Stability against breakup of charges (−2, −2, +3, +2) of masses (10, 5, 1.5, 1) in a plane

Four point charges move in a continuous plane, with H = Σ pᵢ²/2mᵢ + Σᵢ<ⱼ qᵢqⱼ/rᵢⱼ and ħ = 1. Particles 1 to 4 have charges −2, −2, +3, +2 and masses 10, 5, 1.5, 1. E is the bottom of the spectrum, at zero total momentum. Labels such as 13 name groups of particles. Is there a bound state, and by how much?

All bounds are rounded outwards (lower ones down, upper ones up), with T and the required −V rounded up. Percentages come from the printed numbers and, except the first trial function's, are rounded down.

By the HVZ theorem the continuum starts at the lowest breakup into two fragments. A trial energy proves binding only against lower bounds on those. A fragment with no attraction counts as 0, and a pair with attraction −g/r and ν = 1/mᵢ + 1/mⱼ has −2g²/ν. Triples are bounded below by a verified local energy (Barta) or by their pairs. Upper bounds come from Gaussians or from their own breakups. Rounded outwards:
13: g = 6, ν = 23/30, energy [−93.914, −93.913]
14: g = 4, ν = 1.1, energy [−29.091, −29.090]
23: g = 6, ν = 13/15, energy [−83.077, −83.076]
24: g = 4, ν = 1.2, energy [−26.667, −26.666]
123: [−128.518, −127.700], at least 35% below its pair 13
124: [−33.616, −33.347], at least 14% below its pair 14
134: [−94.089, −93.913], not shown to be below its pair 13
234: [−83.197, −83.076], not shown to be below its pair 23

The breakups are:
fragments | their charges | energy
123 + 4 | −1, +2 | [−128.518, −127.700]
13 + 24 | +1, 0 | [−120.581, −120.579]
14 + 23 | 0, +1 | [−112.168, −112.166]
134 + 2 | +3, −2 | [−94.089, −93.913]
234 + 1 | +3, −2 | [−83.197, −83.076]
124 + 3 | −2, +3 | [−33.616, −33.347]
12 + 34 | −4, +5 | 0
The lowest is 123 + 4. If the lowest breakup has oppositely charged fragments, their 1/r tail binds them. So it's enough to get below the breakups whose fragments aren't oppositely charged, which lie at or above −120.581 (13 + 24). The fragments 123 + 4 already do, so the system is bound whatever a trial function gives.

A first trial function is exp(−Σ aᵢⱼrᵢⱼ²), with a₁₃ = 96, a₁₄ = 0.15, a₂₃ = 0.51, a₂₄ = 17 and the rest zero. Its kinetic energy is Σaν ≈ (96 × 23/30 + 0.15 × 1.1 + 0.51 × 13/15 + 17 × 1.2) ≈ 94.6. Each ⟨1/r⟩ is √(2π/Ω), where Ω is the pair's resistance in a network of conductances aᵢⱼ: Ω₁₂ = 1.524, Ω₁₃ = 0.01040, Ω₁₄ = 1.556, Ω₂₃ = 1.519, Ω₂₄ = 0.05843, Ω₃₄ = 1.551. The potential energy is 4 × 2.030 − 6 × 24.58 − 4 × 2.009 − 6 × 2.034 − 4 × 10.37 + 6 × 2.013 ≈ −189.0. The total, about −94.4, is 27% short of −128.518.

Sums of such Gaussians, with every aᵢⱼ locally optimized as a random search adds terms, under a growing cap on their widths, give in ball arithmetic the upper bounds U. Margins are relative, and rounded down.
Gaussians | U | margin below −128.518 | below −127.700 (no proof) | seconds
1 | −94.6 | −26.4% | −26.0% | 0.05
3 | −114.2 | −11.2% | −10.6% | 0.2
8 | −131.1 | 2.00% | 2.66% | 0.5
20 | −139.041 | 8.18% | 8.88% | 1.1
60 | −140.402 | 9.24% | 9.94% | 2.4
200 | −140.560 | 9.36% | 10.0% | 8.5

U first passes −128.518 with eight Gaussians. The system is bound, by at least 12.0. A separate splitting of H into triples gives E ≥ −160.79, so the binding energy is at most 33.1.

In the last trial state (⟨1/r⟩ is rounded so as to raise the energy, and ⟨r⟩ is uncertified):
pairs | qᵢqⱼ | ⟨1/r⟩ | ⟨r⟩ | ⟨r⟩ of the pair alone
12 | +4 | 13.904 | 0.104 | –
13 | −6 | 27.554 | 0.0742 | 0.0639
14 | −4 | 9.9794 | 0.198 | 0.138
23 | −6 | 22.902 | 0.0887 | 0.0722
24 | −4 | 10.192 | 0.196 | 0.150
34 | +6 | 7.7834 | 0.213 | –
Its potential energy is thus V ≤ −281.10, and its kinetic energy is found to be T ≤ 120.57/m₁ + 87.916/m₂ + 140.65/m₃ + 17.160/m₄. For other masses the same state, best dilated, gives E ≤ −V²/(4T). That proves binding if it's below each breakup whose fragments don't have opposite charges, since a 1/r tail binds any that do. For example:
change | T | E ≤ | those breakups ≥ | verdict
m₁ × 0.8 | 143.59 | −137.57 | −117.62 (13 + 24) | bound
m₁ × 1.25 | 138.16 | −142.98 | −123.10 (13 + 24) | bound
m₂ × 0.8 | 144.97 | −136.26 | −119.52 (13 + 24) | bound
m₂ × 1.25 | 137.06 | −144.12 | −121.50 (13 + 24) | bound
m₃ × 0.8 | 164.01 | −120.44 | −103.81 (13 + 24) | bound
m₃ × 1.25 | 121.82 | −162.15 | −140.36 (13 + 24) | bound
m₄ × 0.8 | 144.86 | −136.36 | −115.99 (13 + 24) | bound
m₄ × 1.25 | 137.14 | −144.04 | −125.92 (13 + 24) | bound
At the original masses it's enough that −V ≥ 268.82 > √(4 × 140.57 × 128.518). The repulsions add up to at most 102.4 and can only raise thresholds, so they could all be 11% stronger.